Si–H stretches of disilane with 3 quanta

In disilane (SMILES [SiH3][SiH3]), take 3 Si–H bonds that share their Si atom, namely those of one SiH₃ group, and no other motion. With Δrᵢ a bond's extension and Morse parameters a = 1.47 Å⁻¹, let xᵢ = aᵢΔrᵢ ∈ ℝ, pᵢ = −i∂/∂xᵢ and yᵢ = 1 − exp(−xᵢ). Masses, angles and B3LYP/def2-SVP force constants, rounded, give in cm⁻¹

H = 37.4(p₁² + p₂² + p₃²) − 0.83(p₁p₂ + p₁p₃ + p₂p₃) + 33000(y₁² + y₂² + y₃²) + 540(y₁y₂ + y₁y₃ + y₂y₃).

With eigenvalues E₀ ≤ E₁ ≤ … counted by multiplicity, enclose the cluster E₁₀ to E₁₉, in which the bonds share 3 quanta. All claims are about this model, not about experiment.

Bounds, including derived ones and the highest Ritz value, are rounded outwards (lower ones down, upper ones up), and the fraction paid for each cross term is rounded up. Percentages come from the printed numbers.

Uncoupled, the Morse levels are 2221.891(v + ½) − 37.4(v + ½)². In products of those states the cluster's diagonal energies are 9524.0 for |300⟩, |030⟩, |003⟩; 9674.8 for |210⟩, |201⟩, |120⟩, |102⟩, |021⟩, |012⟩; 9750.2 for |111⟩. Moving one quantum gives elements such as ⟨300|H|210⟩ = −5.0, ⟨210|H|201⟩ = −3.1, ⟨210|H|120⟩ = −5.8 and ⟨210|H|111⟩ = −4.2; for harmonic bonds 1 and 2 with a single quantum it would be −0.415·29.70 + 270/29.70 = −3.2, where 29.70 is √(33000/37.4). The eigenvalues of this block are the usual local-mode estimate, and are not bounds.

To count levels, pay for each cross term out of its two squares (2|ab| ≤ a² + b²). That leaves 0.976 of the pᵢ² terms and 0.982 of the yᵢ² terms, so H is at least a sum of Morse oscillators with levels 2175.221(v + ½) − 36.5024(v + ½)². It gives E₁₀ ≥ 9323, which is 200 too low. But it has just 20 states with at most 3 quanta, and the lowest of the others, |004⟩, proves E₂₀ ≥ 11206.2.

That is 1454 above the highest Ritz value in those 20 products, 9751.72, so Temple's inequality, with that Ritz vector's variance, gives E₁₉ ≥ 9748.54. For the other levels it would divide by spacings inside the cluster. Lehmann's method needs only the outer gap: if (H − λ)(H − 11206.2) is negative on a j-dimensional space, then E_(20−j) > λ. The table gives the distance between Lehmann's and Ritz's bounds before rounding (but with their floating-point margins), for three levels and for the widest in the cluster, which is also given relative to the cluster's spread of 228.

quanta in the basis | functions | E₀ | E₁₀ | E₁₉ | widest | widest/spread | time
≤ 3 | 20 | 0.00075 | 2.3 | 3.1 | 4.8 | 2.1% | 60 ms
≤ 5 | 56 | 5.5×10⁻⁶ | 0.27 | 0.32 | 0.65 | 0.29% | 80 ms
≤ 7 | 120 | 4.1×10⁻⁷ | 0.0037 | 0.0034 | 0.0045 | 0.0020% | 200 ms
≤ 9 | 220 | 5.2×10⁻⁷ | 8.5×10⁻⁵ | 5.5×10⁻⁵ | 8.5×10⁻⁵ | 3.7×10⁻⁵% | 800 ms

The best enclosures are 3304.93498 ≤ E₀ ≤ 3304.93500 and the following. The last column is the Ritz state's weight on products with all quanta in one bond, uncertified.

level | enclosure | block's eigenvalue | which is | weight
E₁₀ | [9522.59900, 9522.59909] | 9523.560 | too high | 1.00
E₁₁, E₁₂ | [9522.67732, 9522.67741] | 9523.634 | too high | 1.00
E₁₃ | [9663.60635, 9663.60645] | 9664.90 | too high | 0.003
E₁₄, E₁₅ | [9668.90688, 9668.90696] | 9670.00 | too high | 0.001
E₁₆, E₁₇ | [9679.12930, 9679.12937] | 9679.884 | too high | 0.001
E₁₈ | [9683.14332, 9683.14338] | 9683.784 | too high | 0.00
E₁₉ | [9750.58980, 9750.58986] | 9751.449 | too high | 2×10⁻⁵

The same calculation encloses the lower clusters. The lowest 3 levels of a cluster span [9.5267, 9.5268] with 1 quantum, [1.1626, 1.1627] with 2 and [0.07823, 0.07841] with 3. So for these Si–H bonds the span provably shrinks from 1 to 3 quanta.

Gaps and ratios use the printed bounds unless stated. Intermediate decimals and uncertified values are each rounded from full precision.